A moment bootstrap for the extended Hubbard model on the CdSO₄ net at n = 1

Spin-½ electrons move on an infinite three-dimensional lattice with sites A and B in each cell. Each cell's bonds, with the far end's cell offset in brackets, are of two types:
  α: A–B, B–A(0,0,1)
  β: A–A(1,0,0), B–B(0,1,0)
Each site has four bonds.

  H = Σ_bonds [−t T_ij + V q_i q_j] + Σ_sites (U/2) q_i²,

with T_ij = Σ_σ (c†_iσ c_jσ + h.c.) and q_i = n_i − 1. Here t = 1, V = 1.5 and U = 10. There is n = 1 electron per site, and e is the ground-state energy per site. Which families of operators raise the lower bound on e most?

Bounds on e are rounded outwards (lower ones down, upper ones up), and a tiny safety margin can shift even round values. Gaps and percentages come from the rounded bounds.

For any operators O_a, the matrix ⟨O_a† O_b⟩ is positive semidefinite. The expectation values (moments) of a ground state averaged over the symmetries of H, particle–hole included, obey this. So the least energy of all symmetric moments that do, and that have the given density, is a lower bound, which a sum of squares certifies. Sites are named by position, so B100 is site B of cell (1,0,0). The equation of motion
  [c↑(A101), H] = −[c↑(A001) + c↑(B100) + c↑(B101) + c↑(A201)] + 10(n↓(A101) − ½) c↑(A101) + 1.5 [q(A001) + q(B100) + q(B101) + q(A201)] c↑(A101)
suggests which O to try.

Positive density matrices on single bonds, kept throughout, give e ≥ −3.1232. At that optimum the amplitudes g = ⟨c†_i↑ c_j↑⟩ around a site have Σg² = 4 × 0.485² ≈ 0.941, above Pauli's limit ⟨n↑⟩(1 − ⟨n↑⟩) = 0.500 × 0.500 ≈ 0.250. Operators are taken from windows: those of radius 0 to 2, counted in bonds, around the sites A000 B000 A010 B010 hold 4, 14 and 42 sites. Taking as O every c_i and c†_i in the largest window gives −1.7163. That optimum has Σg² = 4 × 0.22832² ≈ 0.209. The site is empty, spin up, spin down or doubly occupied with probabilities 0.0276, 0.4724, 0.4724 and 0.0276, for which Cauchy–Schwarz allows 0.4724(√0.0276 + √0.0276)² ≈ 0.052, so no state has these moments. Adding b_iσ = (2n_i,−σ − 1)c_iσ gives −1.1185. With windows of radius 0, 1 and 2 this bound is −2.0001, −1.1806 and −1.1185.

Upper bounds come from trial states. Uncorrelated sites, filled at random so as to minimize just the on-site terms, have energy 0. A Hartree–Fock state in a doubled cell (local spins up to 0.45, hardly any net spin) gives e ≤ −0.4485. Separate rods holding 3/4 of the bonds, in matrix-product states of bond dimension 50, give e ≤ −0.3853. A gap is the distance from a lower bound to −0.4485, relative to the energy 0.4485 gained over the uncorrelated sites.

Each round now tries every remaining family and keeps the best. One-site operators fill the window of radius 2, and the others that of radius 1, which has 14 bonds. Here a pair i, j is a bond; a triple i, j, k is any three connected sites; l is two bonds from i; S is the spin. Adjoints and all spin components are included. The 4-site ρ is the density matrix of the sites A000 B000 A010 B010. A ground state also has ⟨[H, O]⟩ = 0, which is tried for number-conserving O of low degree whose equation needs no new moments. Trials above a size limit were skipped. Each entry is the rise of the rounded lower bound, in percent of the distance 0.6700 from −1.1185 to the upper bound, and 0 stands for anything under 0.05.
family | new moments at first | round 1 | round 2 | round 3 | round 4 | round 5 | round 6
{n_i, n_i², S_i, c†_i c_j} | 277 | 34.5 | 0.1 | 2.9 | 1.7 | kept | kept
{c_i c_i, c_i c_j} | 91 | 0 | 0 | 0 | 0 | 0 | 0
q_i c_j | 137 | 58.5 | kept | kept | kept | kept | kept
S_i c_j | 170 | 34.0 | 8.4 | kept | kept | kept | kept
c†_i c_j c_j | 136 | 2.1 | 3.3 | 3.1 | 1.6 | 1.4 | kept
S_i S_j | 60 | 0 | 0 | 0 | 0 | 1.3 | 1.0
q_i q_j | 24 | 0 | 0 | 0 | 0 | 0 | 0
S_i b_j | 170 | 32.2 | 7.3 | 4.8 | kept | kept | kept
c_i c_j c_k | 192 | 0 | 0 | 0.5 | 0.4 | 0.3 | 0.5
c†_i c_l | 258 | 0 | 0 | 0.5 | 0.3 | 0.7 | not tried
S_i c_l | 444 | 1.1 | 1.3 | 2.4 | not tried | not tried | not tried
4-site ρ | 264 | 20.2 | 0 | 1.0 | 1.5 | 0.7 | 0.7
⟨[H, O]⟩ = 0 | 0 | no equations | 0 | 0 | 0 | 0.8 | 0.1
Once S_i c_j is in, the gain from {n_i, n_i², S_i, c†_i c_j} grows from 0.1% to 2.9%. Once {n_i, n_i², S_i, c†_i c_j} is in, the gain from S_i S_j grows from 0% to 1.3%. Most of what {n_i, n_i², S_i, c†_i c_j} offered in round 1 is also supplied by q_i c_j. Most of what S_i c_j offered in round 1 is also supplied by q_i c_j.

In the ladder each row adds to those above it. The last columns are some uncertified means at one optimum. Sums and limits use their unrounded values.
added | moments | largest matrix | seconds for this solve alone | lower bound | gap | q_i² | T_ij on α | q_i q_j on α | T_ij on β | q_i q_j on β | Σg² | its Cauchy–Schwarz limit
bonds only | 13 | 4 | <0.1 | −3.1232 | 596% | 0.379 | 1.940 | −0.379 | 1.940 | −0.379 | 0.941 | 0.235
c_i | 37 | 42 | <0.1 | −1.7163 | 283% | 0.055 | 0.913 | −0.055 | 0.913 | −0.055 | 0.209 | 0.052
b_i | 94 | 84 | <0.1 | −1.1185 | 149% | 0.239 | 0.803 | −0.239 | 0.794 | −0.239 | 0.159 | 0.182
q_i c_j | 231 | 112 | 0.2 | −0.7267 | 62% | 0.130 | 0.605 | −0.057 | 0.603 | −0.056 | 0.091 | 0.113
S_i c_j | 451 | 140 | 0.4 | −0.6707 | 50% | 0.145 | 0.604 | −0.061 | 0.606 | −0.062 | 0.092 | 0.124
S_i b_j | 767 | 168 | 1 | −0.6386 | 42% | 0.149 | 0.601 | −0.061 | 0.599 | −0.062 | 0.090 | 0.127
{n_i, n_i², S_i, c†_i c_j} | 1032 | 168 | 2 | −0.6270 | 40% | 0.140 | 0.590 | −0.051 | 0.588 | −0.050 | 0.087 | 0.121
c†_i c_j c_j | 1316 | 196 | 3 | −0.6176 | 38% | 0.138 | 0.589 | −0.043 | 0.588 | −0.043 | 0.087 | 0.119
S_i S_j | 1471 | 196 | 4 | −0.6106 | 36% | 0.140 | 0.591 | −0.044 | 0.590 | −0.044 | 0.087 | 0.121
A spin with four neighbours has Σ_j S_i·S_j ≥ −1.5. In the row 'q_i c_j', a site holds a spin with probability 0.870, which allows −1.305, yet the sum is −1.587. The later rows respect this to 0.01.

From the bound −0.6106 after round 6, leaving out c_i costs 0.1666; b_i costs 0.1018; q_i c_j costs 0.0941; S_i c_j costs 0.0528; S_i b_j costs 0.0236; {n_i, n_i², S_i, c†_i c_j} costs 0.0175; c†_i c_j c_j costs 0.0077; S_i S_j costs 0.0070.

The gap 0.1621 of the best bound splits among the terms of H by the difference of their uncertified means:
term | coefficient per site | mean in the bound | in the best trial state | part of the gap
q_i² | 5 | 0.14045 | 0.09617 | −0.221
T_ij on α bonds | −1 | 0.59142 | 0.43068 | 0.161
q_i q_j on α bonds | 1.5 | −0.04399 | −0.02319 | 0.031
T_ij on β bonds | −1 | 0.58963 | 0.42935 | 0.160
q_i q_j on β bonds | 1.5 | −0.04385 | −0.02304 | 0.031

Result: −0.6106 ≤ e ≤ −0.4485, a gap of 36%.